A lower bound worked in full for CH₃AsH₂, (4e, 4o)

The model geometry is Cs, with these bond lengths in Å: C–As 1.98; C–H1, C–H2 1.10; C–H3 1.09; As–H4, As–H5 1.53. Angles: H3–C–As 112°, H1–C–As 109°, H4–As–C 95°. Dihedrals: H3–C–As–H4 −46°, H1–C–As–H4 75°, H2–C–As–H4 −167°. H is the Coulomb Hamiltonian of 4 electrons in the 4 natural orbitals of a ¹A′ CASSCF/cc-pVDZ solution, with 20 inner orbitals (15 a′, 5 a″) kept full.

Orbitals (Cs labels; main atomic weights):
1 (a′): σ(As–H); As 4p 50%, H4/H5 1s 45%
2 (a″): σ(As–H); H4/H5 1s 55%, As 4p 44%
3 (a″): σ*(As–H); As 4p 52%, H4/H5 1s 44%
4 (a′): σ*(As–H); H4/H5 1s 47%, As 4p 35%

With E_pq = Σ_σ a†_pσ a_qσ, and leaving out the constant energy of the nuclei and inner orbitals, H = Σ h_pq E_pq + ½ Σ (pq|rs)(E_pq E_rs − δ_qr E_ps). The integrals below, rounded to whole millihartrees (mEh), define this finite model, whose lower bounds say nothing about the continuum. Those not related to them by permutation symmetry are zero.
h₁₁ = −1622, h₂₂ = −1582, h₃₃ = −1017, h₄₄ = −1036, h₁₄ = 2, h₂₃ = −59
(11|11) = 419, (22|22) = 416, (33|33) = 410, (44|44) = 464, (11|22) = 401, (11|33) = 383, (11|44) = 428, (22|33) = 399, (22|44) = 417, (33|44) = 410
(12|12) = 114, (13|13) = 58, (14|14) = 79, (23|23) = 86, (24|24) = 74, (34|34) = 110
(11|14) = 9, (11|23) = 44, (12|13) = 66, (12|24) = 73, (12|34) = 103, (13|24) = 63, (13|34) = 71, (14|22) = 32, (14|23) = 64, (14|33) = 30, (14|44) = 25, (22|23) = 36, (23|33) = 24, (23|44) = 60, (24|34) = 81

Enclose its lowest singlet energy E by a trial state and a certificate short enough to check.

Energy bounds are rounded outwards (lower ones down, upper ones up), and floors on eigenvalues and the certificate's constant are rounded down. Gaps come from the printed energies.

The determinant Φ with occupations |2200⟩ has E₀ = 2h₁₁ + 2h₂₂ + (11|11) + (22|22) + 4(11|22) − 2(12|12) = −4197. These orthogonal functions have its spin:
E₃₂²Φ/2, with coupling to Φ (23|23) = 86, lies −2h₂₂ + 2h₃₃ − (22|22) + (33|33) − 4(11|22) + 4(11|33) + 2(12|12) − 2(13|13) = 1164 above it
E₄₁²Φ/2, with coupling to Φ (14|14) = 79, lies −2h₁₁ + 2h₄₄ − (11|11) + (44|44) − 4(11|22) + 4(22|44) + 2(12|12) − 2(24|24) = 1361 above it
E₃₁E₄₂Φ, with squared norm 4 and coupling to Φ 4(13|24) − 2(14|23) = 124
E₄₂²Φ/2, with coupling to Φ (24|24) = 74
E₃₁²Φ/2, with coupling to Φ (13|13) = 58
On Φ and these, H − E₀ has the lower triangle [0; 86, 1164; 79, 0, 1361; 124, −334, −334, 5262; 74, 110, 114, 46, 1318; 58, 114, 110, 46, 0, 1249]. The coefficients 1, −0.07, −0.06, −0.03, −0.04, −0.03 give E ≤ −4197 − 20.1621/1.0146 ≤ −4216.87. Full CI, which is numerically exact, gives E ≤ −4229.080, so the correlation energy E₀ − E is 32.080 mEh.

On 4 electrons, H is a sum over pairs of K = (h + h′)/3 + v, where h and h′ act on the pair's two electrons and v is their repulsion. A singlet has on average 3 singlet and 3 triplet pairs. Each costs at least K's lowest eigenvalue for its spin (the D condition). The normalized pair 11 has 2×(−1622)/3 + 419 = −662.3, and 12 has (−1622 − 1582)/3 + 401 ± 114. Here are K's blocks, as rounded lower triangles, each with a floor on its eigenvalues that was proved by exact elimination.
Singlet 11, 14, 22, 23, 33, 44: [−662.3; 13.7, −379.0; 114.0, 103.2, −638.7; 93.3, 166.0, 23.1, −381.3; 58.0, 100.4, 86.0, 6.1, −268.0; 79.0, 36.3, 74.0, 114.6, 110.0, −226.7] ≥ −791.5
Singlet 12, 13, 24, 34: [−553.0; 90.3, −438.7; 105.7, 167.0, −381.7; 127.0, 101.7, 121.3, −164.3] ≥ −616.6
Triplet 12, 13, 24, 34: [−781.0; −41.7, −554.7; 40.3, 39.0, −529.7; −1.0, 40.3, −40.7, −384.3] ≥ −797.2
Triplet 14, 23: [−537.0; 40.0, −553.3] ≥ −586.0
So E ≥ −3×791.5 − 3×797.2 = −4766.1, a gap of 1674% of the correlation energy.

Holes give the Q condition. The full shell has the Fock elements F₁₁ = −1622 + 419 + 2×401 − 114 + 2×383 − 58 + 2×428 − 79 = 970, F₂₂ = −1582 + 416 + 2×401 − 114 + 2×399 − 86 + 2×417 − 74 = 994, F₃₃ = −1017 + 410 + 2×383 − 58 + 2×399 − 86 + 2×410 − 110 = 1523, F₄₄ = −1036 + 464 + 2×428 − 79 + 2×417 − 74 + 2×410 − 110 = 1675, F₁₄ = 16 and F₂₃ = 62, and the energy tr(h + F) = −95. Its 4 holes have −F for h and the same repulsion, and form 3 singlet and 3 triplet pairs.
Singlet 11, 14, 22, 23, 33, 44: [−227.7; 5.2, −374.7; 114.0, 103.2, −246.7; 93.3, 166.0, 21.7, −354.0; 58.0, 100.4, 86.0, 4.7, −605.3; 79.0, 27.8, 74.0, 114.6, 110.0, −652.7] ≥ −776.9
Singlet 12, 13, 24, 34: [−139.7; 89.3, −390.0; 99.7, 167.0, −398.7; 127.0, 95.7, 120.3, −546.0] ≥ −623.0
Triplet 12, 13, 24, 34: [−367.7; −42.7, −506.0; 46.3, 39.0, −546.7; −1.0, 46.3, −41.7, −766.0] ≥ −784.5
Triplet 14, 23: [−532.7; 40.0, −526.0] ≥ −569.5
So E ≥ −95 − 3×776.9 − 3×784.5 = −4779.2, a gap of 1715%.

Subtracting squares first does better. Let γ_pq = ⟨E_pq⟩ and Γ_pq,rs = Σ_στ ⟨a†_pσ a†_qτ a_sτ a_rσ⟩ = Γ_qp,sr = Γ_rs,pq in a real state, so that ⟨H⟩ = Σ h_pq γ_pq + ½ Σ (pr|qs) Γ_pq,rs. ‖B‖² is ⟨B†B⟩ summed over any spin components, P†_pq = a†_p↑a†_q↓ + a†_q↑a†_p↓ (one term if p = q), and σ_pq = a†_p σ a_q with Pauli's matrices.
s₁ = ‖P†₁₂ + 0.62P†₂₄ + 0.58P†₁₃ + 0.11P†₃₄‖² = 3.4658 − 1.3364γ₁₁ − 1.3844γ₂₂ − 0.3485γ₃₃ − 0.3965γ₄₄ − 1.3676γ₁₄ − 1.2964γ₂₃ + Γ₁₂,₁₂ + Γ₁₂,₂₁ + 0.3364Γ₁₃,₁₃ + 0.3364Γ₁₃,₃₁ + 0.3844Γ₂₄,₂₄ + 0.3844Γ₂₄,₄₂ + 0.0121Γ₃₄,₃₄ + 0.0121Γ₃₄,₄₃ + 1.16Γ₁₂,₁₃ + 1.24Γ₁₂,₂₄ + 1.16Γ₁₂,₃₁ + 0.22Γ₁₂,₃₄ + 1.24Γ₁₂,₄₂ + 0.22Γ₁₂,₄₃ + 0.7192Γ₁₃,₂₄ + 0.1276Γ₁₃,₃₄ + 0.7192Γ₁₃,₄₂ + 0.1276Γ₁₃,₄₃ + 0.1364Γ₂₄,₃₄ + 0.1364Γ₂₄,₄₃
s₂ = ‖P†₂₂ + 0.9P†₁₁ + 0.13P†₃₃ + 0.13P†₄₄‖² = 1.8438 − 0.81γ₁₁ − γ₂₂ − 0.0169γ₃₃ − 0.0169γ₄₄ + 0.405Γ₁₁,₁₁ + 0.5Γ₂₂,₂₂ + 0.00845Γ₃₃,₃₃ + 0.00845Γ₄₄,₄₄ + 0.9Γ₁₁,₂₂ + 0.117Γ₁₁,₃₃ + 0.117Γ₁₁,₄₄ + 0.13Γ₂₂,₃₃ + 0.13Γ₂₂,₄₄ + 0.0169Γ₃₃,₄₄
s₃ = ‖P†₁₄ + 0.77P†₂₃ + 0.67P†₂₂ + 0.07P†₃₃‖² = 3.6396 − γ₁₁ − 1.0418γ₂₂ − 0.5978γ₃₃ − γ₄₄ − 1.1396γ₂₃ + Γ₁₄,₁₄ + Γ₁₄,₄₁ + 0.22445Γ₂₂,₂₂ + 0.5929Γ₂₃,₂₃ + 0.5929Γ₂₃,₃₂ + 0.00245Γ₃₃,₃₃ + 1.34Γ₁₄,₂₂ + 1.54Γ₁₄,₂₃ + 1.54Γ₁₄,₃₂ + 0.14Γ₁₄,₃₃ + 1.0318Γ₂₂,₂₃ + 0.0469Γ₂₂,₃₃ + 0.1078Γ₂₃,₃₃
s₄ = ‖P†₁₄ + 0.91P†₂₃ + 0.76P†₁₁ + 0.07P†₄₄‖² = 4.2387 − 1.5776γ₁₁ − 0.8281γ₂₂ − 0.8281γ₃₃ − 1.0049γ₄₄ − 1.66γ₁₄ + 0.2888Γ₁₁,₁₁ + Γ₁₄,₁₄ + Γ₁₄,₄₁ + 0.8281Γ₂₃,₂₃ + 0.8281Γ₂₃,₃₂ + 0.00245Γ₄₄,₄₄ + 1.52Γ₁₁,₁₄ + 1.3832Γ₁₁,₂₃ + 0.0532Γ₁₁,₄₄ + 1.82Γ₁₄,₂₃ + 1.82Γ₁₄,₃₂ + 0.14Γ₁₄,₄₄ + 0.1274Γ₂₃,₄₄
s₅ = ‖E₃₄ + 0.99E₂₁ + 0.91E₁₃‖² = 0.9801γ₁₁ + 0.8281γ₃₃ + γ₄₄ + 0.9801Γ₁₂,₂₁ + 0.8281Γ₁₃,₃₁ + Γ₃₄,₄₃ + 1.8018Γ₁₁,₂₃ + 1.98Γ₁₃,₂₄ + 1.82Γ₁₄,₃₃
s₆ = ‖σ₁₄ + 0.97σ₂₃ − 0.13σ₃₂ − 0.12σ₄₁‖² = 0.0432γ₁₁ + 0.0507γ₂₂ + 2.8227γ₃₃ + 3γ₄₄ − 2.0288Γ₁₄,₁₄ − 1.0144Γ₁₄,₄₁ − 1.9156Γ₂₃,₂₃ − 0.9578Γ₂₃,₃₂ + 0.72Γ₁₁,₄₄ + 0.9856Γ₁₂,₃₄ + 0.4928Γ₁₂,₄₃ − 3.9424Γ₁₃,₂₄ − 1.9712Γ₁₃,₄₂ + 0.7566Γ₂₂,₃₃
s₇ = ‖σ₂₄ + 0.85σ₁₃ − 0.11σ₄₂ − 0.09σ₃₁‖² = 0.0243γ₁₁ + 0.0363γ₂₂ + 2.1675γ₃₃ + 3γ₄₄ − 1.4612Γ₁₃,₁₃ − 0.7306Γ₁₃,₃₁ − 2.0242Γ₂₄,₂₄ − 1.0121Γ₂₄,₄₂ + 0.459Γ₁₁,₃₃ + 0.367Γ₁₂,₃₄ + 0.734Γ₁₂,₄₃ − 3.4396Γ₁₄,₂₃ − 1.7198Γ₁₄,₃₂ + 0.66Γ₂₂,₄₄
s₈ = ‖E₂₃ + 0.56E₁₄ + 0.13E₃₂ + 0.11E₄₁‖² = 0.0121γ₁₁ + 0.0169γ₂₂ + γ₃₃ + 0.3136γ₄₄ + 0.3257Γ₁₄,₄₁ + 1.0169Γ₂₃,₃₂ + 0.1232Γ₁₁,₄₄ + 0.3656Γ₁₂,₄₃ + 1.1486Γ₁₃,₄₂ + 0.26Γ₂₂,₃₃
s₉ = ‖σ₂₂ + 0.84σ₁₁‖² = 2.1168γ₁₁ + 3γ₂₂ − 2.1168Γ₁₁,₁₁ − 1.68Γ₁₂,₁₂ − 3.36Γ₁₂,₂₁ − 3Γ₂₂,₂₂
s₁₀ = ‖P†₁₃ − 0.88P†₁₂ + 0.51P†₂₄ − 0.08P†₃₄‖² = 4.0818 − 1.7744γ₁₁ − 1.0345γ₂₂ − 1.0064γ₃₃ − 0.2665γ₄₄ + 1.0576γ₁₄ + 1.8416γ₂₃ + 0.7744Γ₁₂,₁₂ + 0.7744Γ₁₂,₂₁ + Γ₁₃,₁₃ + Γ₁₃,₃₁ + 0.2601Γ₂₄,₂₄ + 0.2601Γ₂₄,₄₂ + 0.0064Γ₃₄,₃₄ + 0.0064Γ₃₄,₄₃ − 1.76Γ₁₂,₁₃ − 0.8976Γ₁₂,₂₄ − 1.76Γ₁₂,₃₁ + 0.1408Γ₁₂,₃₄ − 0.8976Γ₁₂,₄₂ + 0.1408Γ₁₂,₄₃ + 1.02Γ₁₃,₂₄ − 0.16Γ₁₃,₃₄ + 1.02Γ₁₃,₄₂ − 0.16Γ₁₃,₄₃ − 0.0816Γ₂₄,₃₄ − 0.0816Γ₂₄,₄₃

In ⟨H⟩ − 110s₁ − 124s₂ − 100s₃ − 57s₄ − 22.7s₅ − 58.8s₆ − 62.9s₇ − 22s₈ − 5.5s₉ − 4s₁₀, these coefficients change:
constant: −3.4658×110 − 1.8438×124 − 3.6396×100 − 4.2387×57 − 4.0818×4 ≥ −1231.77
γ₁₁: −1622 + 1.3364×110 + 0.81×124 + 100 + 1.5776×57 − 0.9801×22.7 − 0.0432×58.8 − 0.0243×62.9 − 0.0121×22 − 2.1168×5.5 + 1.7744×4 ≈ −1215.76
γ₂₂: −1582 + 1.3844×110 + 124 + 1.0418×100 + 0.8281×57 − 0.0507×58.8 − 0.0363×62.9 − 0.0169×22 − 3×5.5 + 1.0345×4 ≈ −1172.33
γ₃₃: −1017 + 0.3485×110 + 0.0169×124 + 0.5978×100 + 0.8281×57 − 0.8281×22.7 − 2.8227×58.8 − 2.1675×62.9 − 22 + 1.0064×4 ≈ −1208.67
γ₄₄: −1036 + 0.3965×110 + 0.0169×124 + 100 + 1.0049×57 − 22.7 − 3×58.8 − 3×62.9 − 0.3136×22 + 0.2665×4 ≈ −1226.64
γ₁₄: 4 + 1.3676×110 + 1.66×57 − 1.0576×4 ≈ 244.83
γ₂₃: −118 + 1.2964×110 + 1.1396×100 − 1.8416×4 ≈ 131.2
Γ₁₁,₁₁: 209.5 − 0.405×124 − 0.2888×57 + 2.1168×5.5 ≈ 154.46
Γ₁₂,₁₂: 401 − 110 + 1.68×5.5 − 0.7744×4 ≈ 297.14
Γ₁₂,₂₁: 114 − 110 − 0.9801×22.7 + 3.36×5.5 − 0.7744×4 ≈ −2.87
Γ₁₃,₁₃: 383 − 0.3364×110 + 1.4612×62.9 − 4 ≈ 433.91
Γ₁₃,₃₁: 58 − 0.3364×110 − 0.8281×22.7 + 0.7306×62.9 − 4 ≈ 44.15
Γ₁₄,₁₄: 428 − 100 − 57 + 2.0288×58.8 ≈ 390.29
Γ₁₄,₄₁: 79 − 100 − 57 + 1.0144×58.8 − 0.3257×22 ≈ −25.52
Γ₂₂,₂₂: 208 − 0.5×124 − 0.22445×100 + 3×5.5 ≈ 140.06
Γ₂₃,₂₃: 399 − 0.5929×100 − 0.8281×57 + 1.9156×58.8 ≈ 405.15
Γ₂₃,₃₂: 86 − 0.5929×100 − 0.8281×57 + 0.9578×58.8 − 1.0169×22 ≈ 13.46
Γ₂₄,₂₄: 417 − 0.3844×110 + 2.0242×62.9 − 0.2601×4 ≈ 501
Γ₂₄,₄₂: 74 − 0.3844×110 + 1.0121×62.9 − 0.2601×4 ≈ 94.34
Γ₃₃,₃₃: 205 − 0.00845×124 − 0.00245×100 ≈ 203.71
Γ₃₄,₃₄: 410 − 0.0121×110 − 0.0064×4 ≈ 408.64
Γ₃₄,₄₃: 110 − 0.0121×110 − 22.7 − 0.0064×4 ≈ 85.94
Γ₄₄,₄₄: 232 − 0.00845×124 − 0.00245×57 ≈ 230.81
Γ₁₁,₁₄: 18 − 1.52×57 = −68.64
Γ₁₁,₂₂: 114 − 0.9×124 = 2.4
Γ₁₁,₂₃: 132 − 1.3832×57 − 1.8018×22.7 ≈ 12.26
Γ₁₁,₃₃: 58 − 0.117×124 − 0.459×62.9 ≈ 14.62
Γ₁₁,₄₄: 79 − 0.117×124 − 0.0532×57 − 0.72×58.8 − 0.1232×22 ≈ 16.41
Γ₁₂,₁₃: 88 − 1.16×110 + 1.76×4 = −32.56
Γ₁₂,₂₄: 146 − 1.24×110 + 0.8976×4 ≈ 13.19
Γ₁₂,₃₁: 132 − 1.16×110 + 1.76×4 = 11.44
Γ₁₂,₃₄: 126 − 0.22×110 − 0.9856×58.8 − 0.367×62.9 − 0.1408×4 ≈ 20.2
Γ₁₂,₄₂: 64 − 1.24×110 + 0.8976×4 ≈ −68.81
Γ₁₂,₄₃: 128 − 0.22×110 − 0.4928×58.8 − 0.734×62.9 − 0.3656×22 − 0.1408×4 ≈ 20.05
Γ₁₃,₂₄: 206 − 0.7192×110 − 1.98×22.7 + 3.9424×58.8 − 1.02×4 ≈ 309.68
Γ₁₃,₃₄: 142 − 0.1276×110 + 0.16×4 ≈ 128.6
Γ₁₃,₄₂: 128 − 0.7192×110 + 1.9712×58.8 − 1.1486×22 − 1.02×4 ≈ 135.45
Γ₁₃,₄₃: 60 − 0.1276×110 + 0.16×4 ≈ 46.6
Γ₁₄,₂₂: 146 − 1.34×100 = 12
Γ₁₄,₂₃: 206 − 1.54×100 − 1.82×57 + 3.4396×62.9 ≈ 164.61
Γ₁₄,₃₂: 126 − 1.54×100 − 1.82×57 + 1.7198×62.9 ≈ −23.56
Γ₁₄,₃₃: 142 − 0.14×100 − 1.82×22.7 ≈ 86.69
Γ₁₄,₄₄: 50 − 0.14×57 = 42.02
Γ₂₂,₂₃: 72 − 1.0318×100 = −31.18
Γ₂₂,₃₃: 86 − 0.13×124 − 0.0469×100 − 0.7566×58.8 − 0.26×22 ≈ 14.98
Γ₂₂,₄₄: 74 − 0.13×124 − 0.66×62.9 ≈ 16.37
Γ₂₃,₃₃: 48 − 0.1078×100 = 37.22
Γ₂₃,₄₄: 162 − 0.1274×57 ≈ 154.74
Γ₂₄,₃₄: 120 − 0.1364×110 + 0.0816×4 ≈ 105.32
Γ₂₄,₄₃: 162 − 0.1364×110 + 0.0816×4 ≈ 147.32
Γ₃₃,₄₄: 110 − 0.0169×124 ≈ 107.9
Sharing each, unrounded, among its equal moments gives new integrals, and a new K.
Singlet 11, 14, 22, 23, 33, 44: [−501.59; 9.17, −449.36; 2.40, 8.49, −501.45; 8.67, 70.52, 8.88, −375.07; 14.62, 61.30, 14.98, 57.24, −398.37; 16.41, 87.42, 16.37, 109.42, 107.90, −356.14] ≥ −504.06
Singlet 12, 13, 24, 34: [−501.75; 11.31, −330.09; 12.99, 222.56, −204.32; 20.12, 128.41, 148.19, −317.18] ≥ −504.03
Triplet 12, 13, 24, 34: [−496.02; −0.13, −418.39; 0.20, 87.11, −393.00; 0.08, 0.20, 0.87, −489.07] ≥ −496.05
Triplet 14, 23: [−398.32; 94.09, −401.98] ≥ −494.26
So E ≥ −1231.77 − 3×504.06 − 3×496.05 = −4232.10, a gap of 9.4%, and with the short trial state −4232.10 ≤ E ≤ −4216.87.

What each square buys, with the weights optimized afresh each time:
square | E ≥ with those up to it | E ≥ with all but it
s₁ | −4490 | −4417.5
s₂ | −4328.2 | −4449
s₃ | −4305.7 | −4291.4
s₄ | −4276.5 | −4260.9
s₅ | −4261.3 | −4245.7
s₆ | −4252.8 | −4256.6
s₇ | −4237.6 | −4250.9
s₈ | −4233.6 | −4235.1
s₉ | −4233.1 | −4233.6
s₁₀ | −4231.2 | −4233.1

A semidefinite program over all squares of aa, a†a† and a†a (DQG) certifies −4229.748 (a gap of 2.1%, in 0.03 s). Adding T1 and T2′, the sums of two squares of cubic operators whose three-electron terms cancel, gives −4229.081 (exact but for rounding).